Bounds on ground-state correlations in the infinite-U Hubbard model on a chain with triangles and four sites per cell at n = 5/8

Spin-½ electrons move on an infinite one-dimensional lattice with sites A, B, C and D in each cell, and the operators c are projected so that no site is doubly occupied. Each cell's bonds, with the far end's cell offset in brackets, are of five types:
  α: A–B
  β: B–C
  γ: B–D
  δ: C–D
  ζ: C–C(1)
Coordination numbers are 1 for A, 3 for B, 4 for C, and 2 for D.

  H = −Σ_bonds t T_ij,

with T_ij = Σ_σ (c†_iσ c_jσ + h.c.) and n_i = n_i↑ + n_i↓. Here t = −1. There are n = 5/8 electrons per site, or 5/2 per cell, and e is the ground-state energy per site. What can be proved about ⟨S(C0)·S(D0)⟩ and ⟨T(B0,D0)⟩, with S_i the spin at i, and about other local means, in any ground state averaged over the translations and point symmetries of H? Sites are named by position, so B1 is site B of cell 1.

Bounds and proved ranges are rounded outwards (lower ends down, upper ends up). Percentages and ratios come from the printed numbers.

Averaging also over spin rotations changes none of the means bounded here. The state's expectation values (moments) have the given density, and obey four more kinds of constraint. Minimizing and maximizing a mean over all symmetric moments that do so is a semidefinite program, whose dual certifies the range.

Positivity: ⟨O†O⟩ ≥ 0 for every O on one bond, and for all linear combinations of the following. Operators are taken from windows: those of radius 0 and 1, counted in bonds, around the sites A0 B0 C0 D0 C1 hold 5 and 9 sites. The largest supplies c_i. That of radius 0 supplies S_i; n_i; c†_i c_j; c_i c_j; ñ_i c_j; S_i c_j; S_i S_j; c†_i c_j c_k. Here a pair i, j is a bond; a triple i, j, k is any three connected sites; ñ_i = n_i − 2/3. Adjoints and all spin components are included. Positivity is also imposed for all O on the sites A0 B0 C0 D0 and B0 C0 D0 C1. These involve 488 moments and give e ≥ −0.6854.

Energy: a ground state lies below every trial state. Uncorrelated sites, filled at random, have energy 0. A Fermi sea with one fixed spin direction on each site (a net spin of 0.31 per site) gives e ≤ −0.6453. Matrix-product states of bond dimension 16 and 40 give e ≤ −0.6450 and −0.6453, the last with Sᶻ = 5/4 per cell. So the moments' energy is held below −0.6453.

Stationarity: ⟨[H, O]⟩ = 0 for every number-conserving O. A search among O of low degree gave 25 independent equations with no new moments, raising the bound to −0.6791. Of four simple examples, the three most violated without stationarity follow. We write S_ij = ½ c†_i σ c_j + h.c. (σ being the Pauli matrices).
O = Σ_σ c†_iσ c_jσ − h.c., with i = C0, j = B0, gives after merging equivalent terms
  2⟨n(B0)⟩ − 2⟨n(C0)⟩ − ⟨T(A0,C0)⟩ + ⟨T(B0,D0)⟩ − ⟨T(C0,D0)⟩ + 2⟨T(B0,C1)⟩ + 0.5⟨n(B0) T(A0,C0)⟩ − 2⟨S(B0)·S(A0,C0)⟩ + 0.5⟨n(B0) T(C0,D0)⟩ − 0.5⟨n(C0) T(B0,D0)⟩ − 2⟨S(B0)·S(C0,D0)⟩ + 2⟨S(C0)·S(B0,D0)⟩ − ⟨n(C0) T(B0,C1)⟩ + 4⟨S(C0)·S(B0,C1)⟩ = 0.
From the best trial state's unrounded means these terms are about 1.12, −1.15, −0.08, −0.57, 0.56, 0.12, −0.04, 0.04, −0.21, 0.22, 0.21, −0.22, 0.05 and −0.05, which cancel to two decimals. Without stationarity, the moments found at the lowest and highest ⟨S(C0)·S(D0)⟩ make it 0.08 and −0.74.
O = Σ_σ c†_iσ c_jσ − h.c., with i = D0, j = B0, gives after merging equivalent terms
  2⟨n(B0)⟩ − 2⟨n(D0)⟩ − ⟨T(A0,D0)⟩ + ⟨T(B0,C0)⟩ − ⟨T(C0,D0)⟩ + 0.5⟨n(B0) T(A0,D0)⟩ − 2⟨S(B0)·S(A0,D0)⟩ + 0.5⟨n(B0) T(C0,D0)⟩ − 0.5⟨n(D0) T(B0,C0)⟩ − 2⟨S(B0)·S(C0,D0)⟩ + 2⟨S(D0)·S(B0,C0)⟩ = 0.
From the best trial state's unrounded means these terms are about 1.1238, −1.4721, 0.2065, −0.4139, 0.5557, −0.1494, 0.1494, −0.2147, 0.2309, 0.2147 and −0.2309, which cancel to four decimals. Without stationarity, the moments found at the lowest and highest ⟨S(C0)·S(D0)⟩ make it −0.03 and −0.67.
O = Σ_σ c†_iσ c_jσ − h.c., with i = D0, j = C0, gives after merging equivalent terms
  2⟨n(C0)⟩ − 2⟨n(D0)⟩ + ⟨T(B0,C0)⟩ − ⟨T(B0,D0)⟩ − 2⟨T(D0,C1)⟩ + 0.5⟨n(C0) T(B0,D0)⟩ − 0.5⟨n(D0) T(B0,C0)⟩ − 2⟨S(C0)·S(B0,D0)⟩ + 2⟨S(D0)·S(B0,C0)⟩ + ⟨n(C0) T(D0,C1)⟩ − 4⟨S(C0)·S(D0,C1)⟩ = 0.
From the best trial state's unrounded means these terms are about 1.154, −1.472, −0.414, 0.566, 0.166, −0.221, 0.231, 0.221, −0.231, −0.159 and 0.159, which cancel to three decimals. Without stationarity, the moments found at the lowest and highest ⟨S(C0)·S(D0)⟩ make it 0.20 and 0.04.

Stability: the state is a ground state of H − μN for some chemical potential μ, so ⟨O†[H − μN, O]⟩ ≥ 0. This is imposed for linear combinations of one-site operators from the window of radius 0. Since μ is unknown, they have to conserve N. For Hermitian O it is the sum rule ⟨[O, [H, O]]⟩ ≥ 0:
  O = n(C0) gives −⟨T(B0,C0)⟩ − ⟨T(C0,D0)⟩ − 2⟨T(C0,C1)⟩ ≥ 0.

The table has the proved ranges as constraints are added, and then as some are weakened again.
constraints | ⟨S(C0)·S(D0)⟩ | ⟨T(B0,D0)⟩ | seconds
single bonds and energy | −0.619 to 0.207 | −1.000 to 0.814 | 0.1
positivity and energy | −0.190 to 0.136 | −0.831 to −0.222 | 2
+ stationarity | −0.155 to 0.101 | −0.696 to −0.430 | 2
+ stability | −0.155 to 0.101 | −0.696 to −0.430 | 2
no energy ceiling | −0.538 to 0.169 | −0.844 to 0.338 | 2
no energy ceiling and no stability | −0.540 to 0.190 | −0.847 to 0.919 | 2
For ⟨S(C0)·S(D0)⟩, stationarity narrows the range by 21%. With no ceiling it is 2.8 times as wide. For ⟨T(B0,D0)⟩, stationarity narrows the range by 56%. With no ceiling it is 4.4 times as wide, and there stability cuts 33% of the range.

With all constraints, the proved ranges are these, beside uncertified values.
mean | bonds apart | proved range | best trial state
⟨n(A0)⟩ | 0 | 0.576 to 0.752 | 0.625
⟨n(C0)⟩ | 0 | 0.473 to 0.649 | 0.577
⟨n(B0)⟩ | 0 | 0.491 to 0.618 | 0.562
⟨n(D0)⟩ | 0 | 0.614 to 0.822 | 0.736
⟨T(B0,D0)⟩ | 1 | −0.696 to −0.430 | −0.566
⟨T(C0,C1)⟩ | 1 | −0.723 to −0.322 | −0.400
⟨T(B0,C0)⟩ | 1 | −0.511 to −0.163 | −0.414
⟨T(A0,B0)⟩ | 1 | −0.785 to −0.499 | −0.646
⟨T(C0,D0)⟩ | 1 | −0.643 to −0.246 | −0.556
⟨S(C0)·S(D0)⟩ | 1 | −0.155 to 0.101 | 0.087
⟨S(B0)·S(D0)⟩ | 1 | −0.162 to 0.104 | 0.083
⟨S(B0)·S(C0)⟩ | 1 | −0.093 to 0.081 | 0.070
⟨S(C0)·S(C1)⟩ | 1 | −0.256 to 0.100 | 0.073
⟨S(A0)·S(B0)⟩ | 1 | −0.226 to 0.085 | 0.062
⟨n(B0) n(C0)⟩ | 1 | 0.224 to 0.328 | 0.281
⟨n(A0) n(B0)⟩ | 1 | 0.154 to 0.344 | 0.247

The sign of the spin correlation is left open for ⟨S(C0)·S(D0)⟩, ⟨S(B0)·S(D0)⟩, ⟨S(B0)·S(C0)⟩, ⟨S(C0)·S(C1)⟩ and ⟨S(A0)·S(B0)⟩. The energy itself is known to 5.2% of the 0.6453 gained over the uncorrelated sites: −0.6791 ≤ e ≤ −0.6453.